Bazley's bounds for two particles on a 3-sphere, with Lorentzian repulsion

Two spin-½ fermions on the surface of a 3-sphere in ℝ⁴ have H = −½(∇₁² + ∇₂²) + V, with V = 20/(0.25 + r²) along the chord r, for unit radius. E is the lowest level of symmetry ³P°, whose states are functions of r times z₁ − z₂.

Bounds are rounded outwards (lower ones down, upper ones up). Gaps come from the printed numbers.

Write the state as f(r) times the free state with orbital momenta 0 and 1. On f, H = 3/2 + K + V, and means ⟨…⟩ have the weight r⁴(4 − r²)^(1/2) on [0, 2]. Here Krᵏ = ¼k(k + 6) rᵏ − k(k + 3) rᵏ⁻², so Kr² = −10 + 4r² and Kr⁴ = −28r² + 10r⁴. ⟨Krᵏ⟩ = 0 gives ⟨r²⟩ = 5/2, ⟨r⁴⟩ = 7, ⟨r⁶⟩ = 21, ⟨r⁸⟩ = 66 and ⟨r¹⁰⟩ = 429/2.

K has eigenfunctions f₀ = 1, f₁ = 1 − (2/5)r² and f₂ = 1 − r² + (3/14)r⁴, at 0, 4 and 10, and ⟨f₁²⟩ = ⟨1 − (4/5)r² + (4/25)r⁴⟩ = 1 − 2 + 28/25 = 3/25 and ⟨f₂²⟩ = ⟨1 − 2r² + (10/7)r⁴ − (3/7)r⁶ + (9/196)r⁸⟩ = 1 − 5 + 10 − 9 + 297/98 = 3/98. If P projects on the first n, Schwarz's inequality gives Bazley's V ≥ P(PV⁻¹P)⁻¹P. K plus this smaller operator is an n × n matrix with all other levels untouched, so its levels are lower bounds. V⁻¹ = (0.25 + r²)/20 needs
⟨f₀|0.25 + r²|f₀⟩ = ⟨1/4 + r²⟩ = 1/4 + 5/2 = 11/4
⟨f₀|0.25 + r²|f₁⟩ = ⟨1/4 + (9/10)r² − (2/5)r⁴⟩ = 1/4 + 9/4 − 14/5 = −3/10
⟨f₁|0.25 + r²|f₁⟩ = ⟨1/4 + (4/5)r² − (19/25)r⁴ + (4/25)r⁶⟩ = 1/4 + 2 − 133/25 + 84/25 = 29/100
⟨f₀|0.25 + r²|f₂⟩ = ⟨1/4 + (3/4)r² − (53/56)r⁴ + (3/14)r⁶⟩ = 1/4 + 15/8 − 53/8 + 9/2 = 0
⟨f₁|0.25 + r²|f₂⟩ = ⟨1/4 + (13/20)r² − (349/280)r⁴ + (83/140)r⁶ − (3/35)r⁸⟩ = 1/4 + 13/8 − 349/40 + 249/20 − 198/35 = −2/35
⟨f₂|0.25 + r²|f₂⟩ = ⟨1/4 + (1/2)r² − (23/14)r⁴ + (37/28)r⁶ − (327/784)r⁸ + (9/196)r¹⁰⟩ = 1/14.
Normalized, V⁻¹ ≈ [[0.1375, −0.04330, 0], [−0.04330, 0.1208, −0.04714], [0, −0.04714, 0.1167]], which is inverted before rounding.
n = 1 gives the level 20/(11/4) ≈ 7.273, but f₁ stays at 4, so only E − 3/2 ≥ 4.
For n = 2, inverting and adding K gives [[8.198, 2.938], [2.938, 13.329]], with lowest eigenvalue 10.7635 − √(2.5655² + 2.938²) ≈ 6.863 < 10, so E − 3/2 ≥ 6.863.
For n = 3, inverting and adding K gives [[8.3978, 3.5726, 1.4435], [3.5726, 15.3444, 4.5838], [1.4435, 4.5838, 20.4236]], with lowest eigenvalue 6.870 < 18, so E − 3/2 ≥ 6.870.

Rayleigh–Ritz in the same functions gives upper bounds. Here are the bounds on E − 3/2, with gaps relative to V's shift of this level, about 6.87.
n | lower | upper | gap
1 | 4.000 | 8.476 | 65%
2 | 6.863 | 6.896 | 0.48%
4 | 6.870289 | 6.870320 | 0.00045%
8 | 6.870306601 | 6.870306626 | 3.6×10⁻⁷%
16 | 6.87030662071 | 6.87030662073 | 2.9×10⁻¹⁰%
Altogether 8.37030662071 ≤ E ≤ 8.37030662073.